Boundary terms in a cluster bound for the t–J model on a chain with four-rings and four sites per cell at n = 1/2

Spin-½ electrons move on an infinite one-dimensional lattice with sites A, B, C and D in each cell, and the operators c are projected so that no site is doubly occupied. Each cell's bonds, with the far end's cell offset in brackets, are of four types:
  α: A–D
  β: B–C, C–B(1)
  γ: B–D
  δ: B–D(1), D–B(1)
Coordination numbers are 1 for A, 5 for B, 2 for C, and 4 for D.

  H = Σ_bonds [−t T_ij + J(S_i·S_j − (1/4) n_i n_j)],

with T_ij = Σ_σ (c†_iσ c_jσ + h.c.), n_i = n_i↑ + n_i↓ and S_i the spin at i. Here t = 1 and J = 0.4. There are n = 1/2 electrons per site, or 2 per cell, and e is the ground-state energy per site.

Take the cluster B0 C0 A1 B1 D1 B2, with sites numbered 1 to 6 in that order. Sites are named by position, so B1 is site B of cell 1. Which equalities between the means of equivalent operators raise its lower bound on e most, once the weights of H's own terms are optimized?

Bounds are rounded outwards (lower ones down, upper ones up). Gaps and percentages come from the printed numbers.

Averaging a ground state over the lattice's symmetries keeps its energy and gives equivalent terms equal means. So if a cluster operator h has the same total coefficient, for each type of term, as one cell of H − μ Σ n_i, then 4e − 2μ = ⟨h⟩, which is at least the lowest level λ of h over all sectors of particle number and Sᶻ. Each bound has its own best μ, and a cluster's means refer to a mixture of the lowest states of h with the right density. The cluster has the bonds α 35, β 12 24, γ 45, δ 15 56. Equal weights give
  h = −(T_12 + T_15 + T_24 + T_35 + T_45 + T_56) + 0.4(S_1·S_2 + S_1·S_5 + S_2·S_4 + S_3·S_5 + S_4·S_5 + S_5·S_6) − 0.1(n_1 n_2 + n_1 n_5 + n_2 n_4 + n_3 n_5 + n_4 n_5 + n_5 n_6) − μ[(n_2 + n_3 + n_5) + (1/3)(n_1 + n_4 + n_6)],
and e ≥ −0.9687 at μ ≈ −0.03. The largest sector has 90 states. Some of the means that should agree are (uncertified)
  T_15 0.517, T_56 0.587;
  S_1·S_5 −0.062, S_5·S_6 −0.079;
  n_1 n_5 0.218, n_5 n_6 0.183;
  n_1 0.514, n_4 0.514, n_6 0.472.
The optimized weights, at μ = 0, round to
  h = −T_35 − 1.1 T_12 − 0.9 T_24 − T_45 − 1.18 T_15 − 0.82 T_56 + 0.4 S_3·S_5 + 0.64 S_1·S_2 + 0.16 S_2·S_4 + 0.4 S_4·S_5 + 0.54 S_1·S_5 + 0.26 S_5·S_6 − 0.1 n_3 n_5 − 0.14 n_1 n_2 − 0.06 n_2 n_4 − 0.1 n_4 n_5 − 0.29 n_1 n_5 + 0.09 n_5 n_6 + 0.25 n_1 − 0.11 n_4 − 0.14 n_6.
With 0, 1, 2, … electrons the lowest levels are about 0.00, −2.31, −3.69, −3.867, −3.868, −2.94, −1.62. The proved minimum gives e ≥ −3.8677/4 ≥ −0.9670. A separate certificate, not shown, has less rounded coefficients, and its own minimum over all particle numbers gives −0.9668.

Upper bounds come from trial states. Uncorrelated sites, filled at random, have energy −0.0375. A Fermi sea with one fixed spin direction on each site (a net spin of 0.25 per site) gives e ≤ −0.6896. Matrix-product states of bond dimension 16, 40 and 100 give e ≤ −0.7604, −0.7740 and −0.7788. A gap is the distance from a lower bound to −0.7788, relative to the energy −0.0375 + 0.7788 = 0.7413 gained over the uncorrelated sites.

If operators F and G are equivalent in the lattice, a multiple of F − G may be added to h, and the best one forces ⟨F⟩ = ⟨G⟩. We write S_ij = ½ c†_i σ c_j + h.c. (σ being the Pauli matrices). For the five types of operator whose means disagree most, among simple ones on up to three orbitals, imposing just the most violated relation gives
  T_36 − T_13, with mean 0.495: e ≥ −0.9474;
  T_14 − T_46, with mean 0.439: e ≥ −0.9372;
  n_5 T_36 − n_5 T_13, with mean 0.305: e ≥ −0.9473;
  n_5 T_14 − n_5 T_46, with mean 0.288: e ≥ −0.9371;
  n_4 T_36 − n_4 T_13, with mean 0.267: e ≥ −0.9485.
Each step below makes such trials and keeps the best, reoptimizing all coefficients. An arrow is a translation, and ~ another symmetry.
step | F | G | their sites | ⟨F⟩, ⟨G⟩ before | both after | lower bound | its rise as a share of the starting gap
1 | n_5 T_14 | n_5 T_46 | D1 B0 B1 ~ D1 B1 B2 | 0.284, −0.004 | 0.186 | −0.9371 | 16%
2 | S_4·S_6 | S_1·S_4 | B1 B2 → B0 B1 | −0.042, −0.134 | −0.108 | −0.9307 | 3.4%
3 | T_36 | T_13 | A1 B2 ~ B0 A1 | 0.459, 0.163 | 0.275 | −0.9267 | 2.1%
4 | S_6·S_14 | S_1·S_46 | B2 B0 B1 ~ B0 B1 B2 | −0.023, −0.059 | −0.045 | −0.9253 | 0.7%
5 | n_1 n_3 | n_3 n_6 | B0 A1 ~ A1 B2 | 0.207, 0.172 | 0.212 | −0.9245 | 0.4%
6 | n_4 T_56 | n_4 T_15 | B1 D1 B2 ~ B1 B0 D1 | 0.259, 0.235 | 0.238 | −0.9240 | 0.3%
7 | S_5·S_13 | S_5·S_36 | D1 B0 A1 ~ D1 A1 B2 | −0.112, −0.136 | −0.122 | −0.9232 | 0.4%
8 | S_6·S_45 | S_1·S_45 | B2 B1 D1 ~ B0 B1 D1 | −0.122, −0.135 | −0.133 | −0.9230 | 0.1%
9 | n_4 T_36 | n_4 T_13 | B1 A1 B2 ~ B1 B0 A1 | 0.136, 0.117 | 0.125 | −0.9227 | 0.2%

At step 2 the largest mismatch, 0.282 between T_36 and T_13, would have gained 0.0037, against 0.0064 for the one kept.

Optimizing the weights of H's terms imposes 8 relations and gives −0.9668. Whole families add to that:
family | more relations | lower bound | share of that gap closed
+ n_k T_ij | 13 | −0.9286 | 20%
+ S_k·S_ij | 13 | −0.9289 | 20%
+ T_ij | 2 | −0.9345 | 17%
+ S_i·S_j | 2 | −0.9377 | 15%
+ n_k S_i·S_j | 13 | −0.9381 | 15%
+ n_i n_j | 2 | −0.9598 | 3.7%
+ n_k n_i n_j | 3 | −0.9610 | 3.1%
+ the families on up to two orbitals together | 6 | −0.9254 | 22%
+ the families on up to three orbitals together | 48 | −0.9209 | 24%
The single families' largest mismatches at the optimized weights are n_5 T_36 0.344 against n_5 T_13 0.039; S_4·S_56 −0.034 against S_4·S_15 −0.191; T_36 0.700 against T_13 0.205; S_4·S_6 0.004 against S_1·S_4 −0.178; n_1 S_4·S_6 −0.00009 against n_6 S_1·S_4 −0.068; n_1 n_3 0.189 against n_3 n_6 0.117; n_1 n_3 n_4 0.075 against n_3 n_4 n_6 0.033.
The last row took 0.6 s from a warm start, and the nine chosen relations reach 96% of its gain over their starting point.

The gap 0.1421 of the best bound splits among the terms of H by the difference of their uncertified means:
term | coefficient per site | mean in the bound | in the best trial state | part of the gap
T_ij on α bonds | −0.25 | 0.5668 | 0.7469 | −0.045
S_i·S_j on α bonds | 0.1 | −0.0515 | −0.0262 | 0.003
T_ij on β bonds | −0.5 | 0.6307 | 0.5366 | 0.047
S_i·S_j on β bonds | 0.2 | −0.0699 | −0.0496 | 0.004
T_ij on γ bonds | −0.25 | 0.5325 | 0.3935 | 0.035
T_ij on δ bonds | −0.5 | 0.5259 | 0.3410 | 0.092
S_i·S_j on δ bonds | 0.2 | −0.0715 | −0.0353 | 0.007
n_i n_j on δ bonds | −0.05 | 0.1933 | 0.2402 | −0.002
Four smaller terms, not listed, make up 0.001.

Result: −0.9209 ≤ e ≤ −0.7788, a gap of 19%. The lower bound comes from adding the families on up to three orbitals together, by a separate certificate that is not shown. The best mean-field energy found, −0.6896, is too high by 0.0892 to 0.2313.